Handy–Bessis bounds for the potential −0.5/r inside a hard wall at r = 4 (three dimensions, ℓ = 2)

A particle in three dimensions has H = ½p² + V(r) inside a hard wall at r = 4, with V = −0.5/r and ħ = m = 1. Its angular momentum is ℓ = 2. Bound the lowest level of this sector, E₀.

Bounds, including derived ones, are rounded outwards (lower ones down, upper ones up). Widths and widening factors come from the printed numbers.

The reduced radial function u obeys −0.5u″ + Uu = Eu, with U = 3r⁻² − 0.5r⁻¹, and vanishes at the origin like r³. The lowest state has no node, so μₜ = ∫rᵗ Gu dr, with G = r³, are the moments of a positive measure. For a test function Gh, (H − E)Gh = GR with
  R = −0.5h″ − 3r⁻¹h′ + (−0.5r⁻¹ − E)h.
At E = E₀, ∫GRu dr = −σh(4), where σ = 0.5r³ |u′| at r = 4. Taking h = rᵗ gives
  −Eμₜ − 0.5μₜ₋₁ − 0.5t(t + 5)μₜ₋₂ + σ·4ᵗ = 0
With μ₀ = 1, in terms of E and μ₁,
  σ = −0.25 + 3E − 0.5Eμ₁
  μ₋₁ = −0.5 + 4E − Eμ₁

Their Hankel matrix must be positive, also when weighted by 4r⁻¹ − 1. Where that fails, some h has R > 0 and is not negative at a wall, which the integral above forbids at E₀. At E = 0.826,
  h = −r⁴ + 12.9r³ − 41.4r² − 55.4r + 314.42
  h′ = −4r³ + 38.7r² − 82.8r − 55.4
  h″ = −12r² + 77.4r − 82.8
  R = 0.826r⁴ − 10.1554r³ + 45.7464r² − 88.3396r + 57.78908 + 8.99r⁻¹
R is positive for 0 < r < 4, with minimum 0.027 at r ≈ 3.78. As h > 0 too, the local energy E + R/h exceeds E, and E₀ > 0.826 (Barta).
At E = 0.836,
  h = r⁴ − 13.05r³ + 46r² + 21.8r − 243.99
  h′ = 4r³ − 39.15r² + 92r + 21.8
  h″ = 12r² − 78.3r + 92
  R = −0.836r⁴ + 10.4098r³ − 49.931r² + 115.3752r − 128.92436 + 56.595r⁻¹
R is positive for 0 < r < 4, with minimum 0.010 at r ≈ 2.82. Here h(4) = 0.01, and h changes sign just inside the wall. Kept only where h < 0, so that hR < 0, the test function is a trial state of energy below E, so E₀ < 0.836.
The table has the best bounds found as more moments are used, each with an exactly checked h. Diagonalization guides the search for E. The interval's width is relative to the first excitation energy in this sector, E₁ − E₀ ≈ 1.50.

moments up to | matrix size | E₀ | width | seconds
r² | 2 | ≥ 0.785 | — | 0.03
r⁴ | 3 | [0.8278, 0.8348] | 0.0047 | 0.05
r⁶ | 4 | [0.83177, 0.83194] | 1.1×10⁻⁴ | 0.06
r⁸ | 5 | [0.8318761, 0.8318794] | 2.2×10⁻⁶ | 0.06
r¹⁰ | 6 | [0.83187726, 0.83187731] | 3.3×10⁻⁸ | 0.06

With moments up to r⁴: leaving out the matrix weighted by 4r⁻¹ − 1 widens the interval to [0.8278, 0.99], by a factor of 23.

E₀ is concave in the coefficient of r⁻¹ in V, with slope ⟨r⁻¹⟩. The same method gives E₀ ≥ 0.7482277 at −0.7 and E₀ ≥ 0.9148317 at −0.3. The chords to E₀ ≤ 0.83187731 at −0.5 put ⟨r⁻¹⟩ in [0.4147, 0.4183], and diagonalization gives 0.4165.

Let E* be the lowest level for ℓ = 3. With test functions r⁴ h, and now μₜ = ∫rᵗ r⁴ u dr and σ = 0.5r⁴ |u′| at r = 4,
  R = −0.5h″ − 4r⁻¹h′ + (−0.5r⁻¹ − E)h
  −Eμₜ − 0.5μₜ₋₁ − 0.5t(t + 7)μₜ₋₂ + σ·4ᵗ = 0
  σ = −0.125 + 2E − 0.25Eμ₁
  μ₋₁ = −0.25 + 2E − 0.5Eμ₁
At E = 1.327,
  h = −r⁴ + 12r³ − 37r² − 35.8r + 223.22
  h′ = −4r³ + 36r² − 74r − 35.8
  h″ = −12r² + 72r − 74
  R = 1.327r⁴ − 15.424r³ + 65.099r² − 113.9934r + 54.68706 + 31.59r⁻¹
R is positive for 0 < r < 4, with minimum 0.025 at r ≈ 3.54. Also h > 0, so E* > 1.327.
At E = 1.354,
  h = r⁴ − 12.4r³ + 43r² + 4.8r − 169.58
  h′ = 4r³ − 37.2r² + 86r + 4.8
  h″ = 12r² − 74.4r + 86
  R = −1.354r⁴ + 16.2896r³ − 74.022r² + 158.0008r − 159.78868 + 65.59r⁻¹
R is positive for 0 < r < 4, with minimum 0.021 at r ≈ 2.96. Here h(4) = 0.02, and h changes sign just inside the wall, so E* < 1.354.
Moments up to r¹⁰ put E* in [1.33552342, 1.33552367], and E* − E₀ in [0.50364611, 0.50364641].